Anticommutation bounds for the Kitaev–Heisenberg model on a 6-site fragment of the body-centred cubic lattice

With Pauli matrices X, Y, Z on 6 sites, H is the sum of
XᵢXⱼ − YᵢYⱼ − ZᵢZⱼ on i–j = 1–3, 2–4, 5–6
−XᵢXⱼ + YᵢYⱼ − ZᵢZⱼ on i–j = 1–5, 4–6
−XᵢXⱼ − YᵢYⱼ + ZᵢZⱼ on i–j = 1–4, 2–5, 3–6
Bound its lowest eigenvalue E₀.

Bounds, including those on the stars' eigenvalues, are rounded outwards (lower ones down, upper ones up). Percentages come from the printed bounds.

The 24 terms alone give E₀ ≥ −24×1 = −24. If strings P anticommute in pairs, (Σ cP)² = Σ c². Split H into such groups, and add up their minima:
  X₁X₃ + Y₁Y₅ + Z₁Z₄ ≥ −√3
  −Y₁Y₃ − Z₁Z₅ − X₁X₄ ≥ −√3
  −Z₁Z₃ − X₁X₅ − Y₁Y₄ ≥ −√3
  X₂X₄ − Y₂Y₅ ≥ −√2
  −Y₂Y₄ + Z₂Z₅ ≥ −√2
  −Z₂Z₄ − X₂X₅ ≥ −√2
  X₅X₆ − Z₄Z₆ − Y₃Y₆ ≥ −√3
  −Y₅Y₆ − X₄X₆ + Z₃Z₆ ≥ −√3
  −Z₅Z₆ + Y₄Y₆ − X₃X₆ ≥ −√3
So E₀ ≥ −6×√3 − 3×√2 ≥ −14.635.

Or split H into stars, each with half of each of one site's bonds. Their lowest eigenvalues are at least −2.501 for {1,4,5,6} and −2.001 for {2,3}, so E₀ ≥ −14.006.

From above, take a stabilizer state with X₁X₄ = Y₁Y₄ = X₂X₅ = Y₂Y₅ = X₃X₆ = Y₃Y₆ = +1. Then Z₁Z₄ = −X₁X₄·Y₁Y₄ = −1, Z₂Z₅ = −X₂X₅·Y₂Y₅ = −1 and Z₃Z₆ = −X₃X₆·Y₃Y₆ = −1. The other 15 terms average 0, as each anticommutes with one of these (X₁X₃ with Y₁Y₄, Y₁Y₃ with X₁X₄, Z₁Z₃ with X₁X₄, X₂X₄ with Y₁Y₄, Y₂Y₄ with X₁X₄, Z₂Z₄ with X₁X₄, X₅X₆ with Y₂Y₅, Y₅Y₆ with X₂X₅, …). So E₀ ≤ −9×1 = −9.

Diagonalization certifies −10.92269 ≤ E₀ ≤ −10.92268. Relative to that upper bound, the groups are 34% off, the stars 28% and the stabilizer state 18%. A moment bound minimizes ⟨H⟩ requiring only ⟨O†O⟩ ≥ 0, for O in the span of 1 and:
  the 18 single Paulis (27 moments after symmetry): E₀ ≥ −17.293, 58% off
  the 24 terms, knowing only which anticommute (Lovász): E₀ ≥ −14.486, 33% off
  the terms, with their true products (87 moments): E₀ ≥ −11.952, 9.4% off
  + all strings on a site or bond (135 moments): E₀ ≥ −11.065, 1.3% off
  + products of touching terms (246 moments, 0.3 s): E₀ ≥ −10.92269, <0.001% off
  + products of any two terms (303 moments, 2 s): E₀ ≥ −10.92269, <0.001% off

Uncertified means of each type of term:
term | Lovász | last relaxation | a ground state
XX on 1–3, 2–4, 5–6 | −0.638 | −0.543 | −0.543
YY on 1–3, 2–4, 5–6 | 0.638 | 0.307 | 0.307
ZZ on 1–3, 2–4, 5–6 | 0.638 | 0.323 | 0.323
XX on 1–5, 4–6 | 0.500 | 0.677 | 0.677
YY on 1–5, 4–6 | −0.500 | −0.591 | −0.591
ZZ on 1–5, 4–6 | 0.500 | 0.677 | 0.677
XX on 1–4, 2–5, 3–6 | 0.638 | 0.323 | 0.323
YY on 1–4, 2–5, 3–6 | 0.638 | 0.307 | 0.307
ZZ on 1–4, 2–5, 3–6 | −0.638 | −0.543 | −0.543